Quantum Max Cut on a graph with 7 vertices and 10 edges

On 7 qubits, hᵢⱼ = (1 − SWAPᵢⱼ)/2 projects on a singlet. Bound the top eigenvalue λ of Σ hᵢⱼ over the 10 edges 1–2, 2–3, 2–4, 2–6, 2–7, 3–4, 4–5, 4–6, 4–7, 6–7.

Bounds are rounded outwards (lower ones down, upper ones up). Percentages come from the printed bounds, and the share of λ that the matching achieves is rounded down.

Any state's score bounds λ from below. A maximum cut, {1,3,5,6,7} | {2,4}, misses 2–4, 6–7, and scores 8/2 as a product state. Singlets on the matching 1–2, 4–5, 6–7 leave 1/4 on the other edges, and score 3 + 7/4 = 4.75.

From above, a star of d edges has Σh ≤ (d+1)/2, so the positive parts of 2⟨h⟩ − 1 form a fractional matching. Its dual, yᵢ + yⱼ ≥ 1 with y = 1 on {2,4,6} (0 elsewhere), gives λ ≤ (10 + 3)/2 = 6.5.

Squares of Hermitian operators are nonnegative, and expand by h² = h and {hᵢⱼ, hᵢₖ} = (hᵢⱼ + hᵢₖ − hⱼₖ)/2. Images are under the 4 symmetries generated by (6 7) and (1 5)(2 4).
  (4 − 2(h₁₂ + h₂₃) − (h₂₄ + h₂₆ + h₂₇))² = 16 − 7(h₁₂ + h₂₃) − 4(h₂₄ + h₂₆ + h₂₇) − 2h₁₃ − (h₁₄ + h₁₆ + h₁₇ + h₃₄ + h₃₆ + h₃₇) − 0.5(h₄₆ + h₄₇ + h₆₇), weight 2, 2 images
  (9 − 5h₁₂ − 4h₂₃ − 2(h₂₄ + h₂₆ + h₂₇))² = 81 − 40h₁₂ − 34h₂₃ − 19(h₂₄ + h₂₆ + h₂₇) − 10h₁₃ − 5(h₁₄ + h₁₆ + h₁₇) − 4(h₃₄ + h₃₆ + h₃₇) − 2(h₄₆ + h₄₇ + h₆₇), weight 1, 2 images
  (3 − 2(h₂₆ + h₂₇ + h₆₇))² = 9 − 6(h₂₆ + h₂₇ + h₆₇), weight 4, 2 images
The weighted sum is ≥ 0, with constant 2×2×16 + 2×81 + 2×4×9 = 298. Dropping non-edges, each coefficient of −h should reach 54:
  1–2, 4–5: 2×7 + 40 = 54
  2–3, 3–4: 2×7 + 2×1 + 34 + 4 = 54
  2–4: 2×2×4 + 2×19 = 54
  2–6, 2–7, 4–6, 4–7: 2×4 + 2×0.5 + 19 + 2 + 4×6 = 54
  6–7: 2×2×0.5 + 2×2 + 2×4×6 = 54
So λ ≤ 298/54 < 5.5186.

Diagonalization certifies 5.11803 ≤ λ ≤ 5.11804. Measured from the lower end, the stars are 27% off and these squares 7.8%. At level k of a hierarchy, a semidefinite program finds the best sum of squares of degree-k polynomials in Paulis or swaps:
  Pauli level 1 (10 moments): λ ≤ 7.0001, 37% off
  swap level 1 (47 moments): λ ≤ 5.1454, 0.53% off
  Pauli level 2 (47 moments): λ ≤ 5.1256, 0.15% off
  swap level 2 (81 moments, 0.3 s): λ ≤ 5.11804, <0.001% off

Uncertified ⟨h⟩ at swap level 1 (in brackets, the top eigenstate), for one edge of each symmetry class: 0.83 (0.89) on 1–2, 0.55 (0.52) on 2–3, 0.26 (0.30) on 2–4, 0.32 (0.25) on 2–6, 0.84 (1.00) on 6–7.

Total spin 7/2 scores 0. For each lower total spin S, the top eigenvalue, and its bound from swap level 1 with ⟨hS²⟩ = S(S+1)⟨h⟩ imposed:
  S = 5/2, irrep [6,1], dimension 7 − 1 = 6: x/2 ≈ 3.096, where x² − 7x + 5 = 0; bound 3.097
  S = 3/2, irrep [5,2], dimension 21 − 7 = 14: x/2 ≈ 5.016, where x⁴ − 24x³ + 199x² − 660x + 696 = 0; bound 5.020
  S = 1/2, irrep [4,3], dimension 35 − 21 = 14: x/2 ≈ 5.118, where x² − 16x + 59 = 0; bound 5.129
Only S = 1/2 has a bound reaching λ.

By the printed squares alone, the matching achieves 4.75/5.5186 ≥ 86.0% of λ.